Density-matrix bounds for nitrosamine (H₂NNO) as it twists about N1–N2, (6e, 6o)

The model geometry is planar Cs, with these bond lengths in Å: N1–N2 1.32; N2–O 1.20; N1–H1 1.02; N1–H2 1.01. Angles: O–N2–N1 115°, H1–N1–N2 120°, H2–N1–N2 118°. Dihedral: H1–N1–N2–O 0°. From there the two halves turn rigidly about N1–N2, until the dihedral H1–N1–N2–O is θ = 0°, 20°, 40°, 55°, 70°, 80° and 90°. At each point H is the Coulomb Hamiltonian of 6 electrons in the 6 natural orbitals of a singlet CASSCF/def2-SVP solution, with 9 inner orbitals kept full. This finite model is defined by its integrals in double precision, and its lower bounds say nothing about the continuum.

Orbitals at 0° (main atomic weights):
1: σ(N1–N2); N2 2p 43%, N1 2p 39%
2: σ(N2–O); O 2p 54%, N2 2p 38%
3: π(N2–O); O 2p 64%, N2 2p 34%
4: π*(N1–N2, N2–O); N2 2p 54%, O 2p 34%
5: σ*(N2–O); O 2p 31%, N2 2p 29%, N2 2s 20%
6: σ*(N1–N2); N2 2p 40%, N1 2p 29%

E(θ) is H's lowest singlet eigenvalue, in millihartree (mEh) from −184.679 hartree. The correlation energy will mean its depth below the restricted Hartree–Fock solution of H that is reached from Φ, the closed-shell determinant of these orbitals with most weight in that state. How do the lower bounds hold up along this path, and do MP2 or coupled cluster fall below them?

Energy bounds are rounded outwards (lower ones down, upper ones up), and MP2, CCSD and CCSD(T) energies towards E. The bounds' gaps, and the percentages that follow, come from the printed numbers.

⟨H⟩ is linear in the one- and two-electron density matrices (the moments), so its minimum under conditions that every state obeys is a lower bound, here certified in interval arithmetic. The minimizing moments are called the optimum. With annihilators a, occupations n = a†a and their total N, ⟨B†B⟩ ≥ 0 for any linear combination B of monomials aa (D), a†a† (Q) or a†a (G). For aaa (T1) or a†aa (T2), the three-electron terms cancel in ⟨B†B + BB†⟩ ≥ 0. The moments are spin-invariant, and obey the sum rules ⟨X(N − 6)⟩ = ⟨XS_z⟩ = 0 for X = 1 or a†a.

Full CI gives the trial state Ψ, which is numerically exact, so the gaps below are the lower bounds' own slack.
θ | natural occupations | weight of Φ | correlation energy | E ≤
0° | 1.98 1.97 1.93 0.07 0.03 0.02 | 0.94 | 109 | −109.869
20° | 1.98 1.97 1.93 0.07 0.03 0.02 | 0.94 | 110 | −105.631
40° | 1.98 1.97 1.92 0.08 0.03 0.02 | 0.94 | 113 | −94.253
55° | 1.98 1.97 1.92 0.08 0.03 0.02 | 0.94 | 115 | −83.321
70° | 1.98 1.97 1.91 0.09 0.03 0.02 | 0.94 | 118 | −73.248
80° | 1.98 1.97 1.91 0.09 0.03 0.02 | 0.93 | 119 | −68.695
90° | 1.98 1.97 1.91 0.09 0.03 0.02 | 0.93 | 120 | −66.984

Lower bounds, with each gap as a share of the correlation energy:
θ | DQ | DQG | DQG+T1 | DQG+T1+T2
0° | −420 (285%) | −115.02 (4.7%) | −111.521 (1.5%) | −110.186 (0.29%)
20° | −418 (284%) | −110.87 (4.8%) | −107.306 (1.5%) | −105.949 (0.29%)
40° | −413 (282%) | −99.71 (4.8%) | −95.992 (1.5%) | −94.574 (0.28%)
55° | −409 (283%) | −89.01 (4.9%) | −85.130 (1.6%) | −83.647 (0.28%)
70° | −407 (283%) | −79.16 (5.0%) | −75.131 (1.6%) | −73.582 (0.28%)
80° | −406 (283%) | −74.72 (5.1%) | −70.617 (1.6%) | −69.034 (0.28%)
90° | −405 (282%) | −73.05 (5.1%) | −68.921 (1.6%) | −67.324 (0.28%)
mean seconds | 0.09 | 0.2 | 0.3 | 1.9

Next is the DQG optimum, uncertified. An eigenvalue is the least value of a condition's mean square over B with coefficients of norm 1 (– if above −10⁻⁵).
θ | DQG gap | largest difference from Ψ's occupations | T1 eigenvalue | T2 eigenvalue | gap closed by T1
0° | 5.151 | 0.0064 | −0.0033 | −0.0048 | 68%
20° | 5.239 | 0.0066 | −0.0033 | −0.0049 | 68%
40° | 5.457 | 0.0072 | −0.0034 | −0.0051 | 68%
55° | 5.689 | 0.0078 | −0.0035 | −0.0053 | 68%
70° | 5.912 | 0.0084 | −0.0036 | −0.0055 | 68%
80° | 6.025 | 0.0086 | −0.0036 | −0.0055 | 68%
90° | 6.066 | 0.0087 | −0.0036 | −0.0055 | 68%

At 0°, Ψ has the leading weights |222000⟩ 0.944, |220200⟩ 0.027, |211110⟩ 0.013 (digits are occupations of that point's natural orbitals, in order). The DQG optimum violates T2, for example on orbitals 1 [σ(N1–N2)], 2 [σ(N2–O)], 5 [σ*(N2–O)] and 6 [σ*(N1–N2)]. Take B₁ = a†₅↓a₆↑a₁↑ and B₂ = a†₁↓a₂↑a₁↑ (braces are anticommutators).
rounded mean of | Ψ | DQG
{B₁†, B₁} = n₁↑(1−n₅↓)n₆↑ + (1−n₁↑)n₅↓(1−n₆↑) = n₅↓ − n₁↑n₅↓ + n₁↑n₆↑ − n₅↓n₆↑ | 0.0009 | 0.0013
{B₂†, B₂} = n₁↑(1−n₁↓)n₂↑ + (1−n₁↑)n₁↓(1−n₂↑) | 0.0006 | −0.0001
{B₁†, B₂} = [n₁↑ + (1−n₁↑)]a†₁↓a†₆↑a₅↓a₂↑ = a†₁↓a†₆↑a₅↓a₂↑ | 0.0003 | 0.0012
The last column's −0.0001 for B₂ is already impossible, and the cross term makes it worse. For B = B₁ − B₂, ⟨B†B + BB†⟩ = 0.0013 − 0.0001 − 2×0.0012 = −0.0012, against 0.0009 in Ψ. Alone, this 2×2 block gives E ≥ −114.97, closing 1.0% of the gap.

That optimum also violates T1, for example on orbitals 1 [σ(N1–N2)], 3 [π(N2–O)], 4 [π*(N1–N2, N2–O)] and 6 [σ*(N1–N2)]. Take B₁ = a₆↑a₃↓a₃↑ and B₂ = a₄↑a₃↑a₁↓.
rounded mean of | Ψ | DQG
{B₁†, B₁} = n₃↑n₃↓n₆↑ + (1−n₃↑)(1−n₃↓)(1−n₆↑) = 1 − n₃↑ − n₃↓ − n₆↑ + n₃↑n₃↓ + n₃↑n₆↑ + n₃↓n₆↑ | 0.0353 | 0.0387
{B₂†, B₂} = n₁↓n₃↑n₄↑ + (1−n₁↓)(1−n₃↑)(1−n₄↑) | 0.0008 | −0.0002
{B₁†, B₂} = −[n₃↑ + (1−n₃↑)]a†₃↓a†₆↑a₄↑a₁↓ = −a†₃↓a†₆↑a₄↑a₁↓ | −0.0025 | −0.0057
The last column's −0.0002 for B₂ is already impossible, and the cross term makes it worse. For B = B₁ + 5B₂, ⟨B†B + BB†⟩ = 0.0387 − 25×0.0002 − 10×0.0057 = −0.0233, against 0.0303 in Ψ. Alone, this 2×2 block gives E ≥ −114.98, closing 0.8% of the gap.

At 90°, where the DQG gap is largest in mEh, Ψ has the leading weights |222000⟩ 0.934, |220200⟩ 0.037, |211110⟩ 0.013. The DQG optimum violates T2, for example on orbitals 2 [σ(N2–O)], 3 [π(N2–O)] and 4 [π*(N2–O)]. Take B₁ = a†₂↓a₄↓a₃↑ and B₂ = a†₂↑a₄↑a₃↑.
rounded mean of | Ψ | DQG
{B₁†, B₁} = (1−n₂↓)n₃↑n₄↓ + n₂↓(1−n₃↑)(1−n₄↓) = n₂↓ − n₂↓n₃↑ − n₂↓n₄↓ + n₃↑n₄↓ | 0.0046 | 0.0026
{B₂†, B₂} = (1−n₂↑)n₃↑n₄↑ + n₂↑(1−n₃↑)(1−n₄↑) | 0.0015 | 0.0005
{B₁†, B₂} = −[n₃↑ + (1−n₃↑)]a†₂↑a†₄↓a₄↑a₂↓ = −a†₂↑a†₄↓a₄↑a₂↓ | −0.0019 | −0.0025
In the last column the cross term's size exceeds the Cauchy–Schwarz limit √(0.0026×0.0005) = 0.0011. For B = B₁ + B₂, ⟨B†B + BB†⟩ = 0.0026 + 0.0005 − 2×0.0025 = −0.0019, against 0.0023 in Ψ. Alone, this 2×2 block gives E ≥ −72.99, closing 1.0% of the gap.

That optimum also violates T1, for example on orbitals 1 [σ(N1–N2)], 3 [π(N2–O)], 4 [π*(N2–O)] and 6 [σ*(N1–N2)]. Take B₁ = a₆↑a₃↓a₃↑ and B₂ = a₄↑a₃↑a₁↓.
rounded mean of | Ψ | DQG
{B₁†, B₁} = n₃↑n₃↓n₆↑ + (1−n₃↑)(1−n₃↓)(1−n₆↑) = 1 − n₃↑ − n₃↓ − n₆↑ + n₃↑n₃↓ + n₃↑n₆↑ + n₃↓n₆↑ | 0.0449 | 0.0499
{B₂†, B₂} = n₁↓n₃↑n₄↑ + (1−n₁↓)(1−n₃↑)(1−n₄↑) | 0.0010 | 0.0000
{B₁†, B₂} = −[n₃↑ + (1−n₃↑)]a†₃↓a†₆↑a₄↑a₁↓ = −a†₃↓a†₆↑a₄↑a₁↓ | −0.0036 | −0.0074
In the last column B₂ has a mean square of about zero, which by Cauchy–Schwarz leaves no room for such a cross term. For B = B₁ + 5B₂, ⟨B†B + BB†⟩ = 0.0499 + 25×0.0000 − 10×0.0074 = −0.0241, against 0.0339 in Ψ. Alone, this 2×2 block gives E ≥ −73.01, closing 0.7% of the gap.

MP2, CCSD (iterated from the CISD amplitudes) and CCSD(T) are floating-point values for the same H, on the restricted Hartree–Fock solution that Φ relaxes to.
θ | HOMO–LUMO gap (hartree) | MP2 | CCSD | CCSD(T)
0° | 0.82 | −91.6 | −108.88 | −109.36
20° | 0.82 | −87.2 | −104.64 | −105.11
40° | 0.80 | −75.5 | −93.28 | −93.70
55° | 0.79 | −64.2 | −82.36 | −82.74
70° | 0.79 | −53.9 | −72.31 | −72.63
80° | 0.78 | −49.2 | −67.76 | −68.06
90° | 0.78 | −47.5 | −66.05 | −66.34
All the values shown lie above the upper bounds, and so above E.

One point's lower bound and another's upper bound enclose E(90°) − E(0°), which the trial energies put at 42.885.
conditions | at least | at most | width over that
DQG | −73.05 − (−109.869) = 36.819 | −66.984 − (−115.02) = 48.036 | 26%
DQG+T1 | −68.921 − (−109.869) = 40.948 | −66.984 − (−111.521) = 44.537 | 8.4%
DQG+T1+T2 | −67.324 − (−109.869) = 42.545 | −66.984 − (−110.186) = 43.202 | 1.5%
DQG+T1 proves that 0° is the lowest of these points in this orbital space, whereas DQG cannot rule out 20°.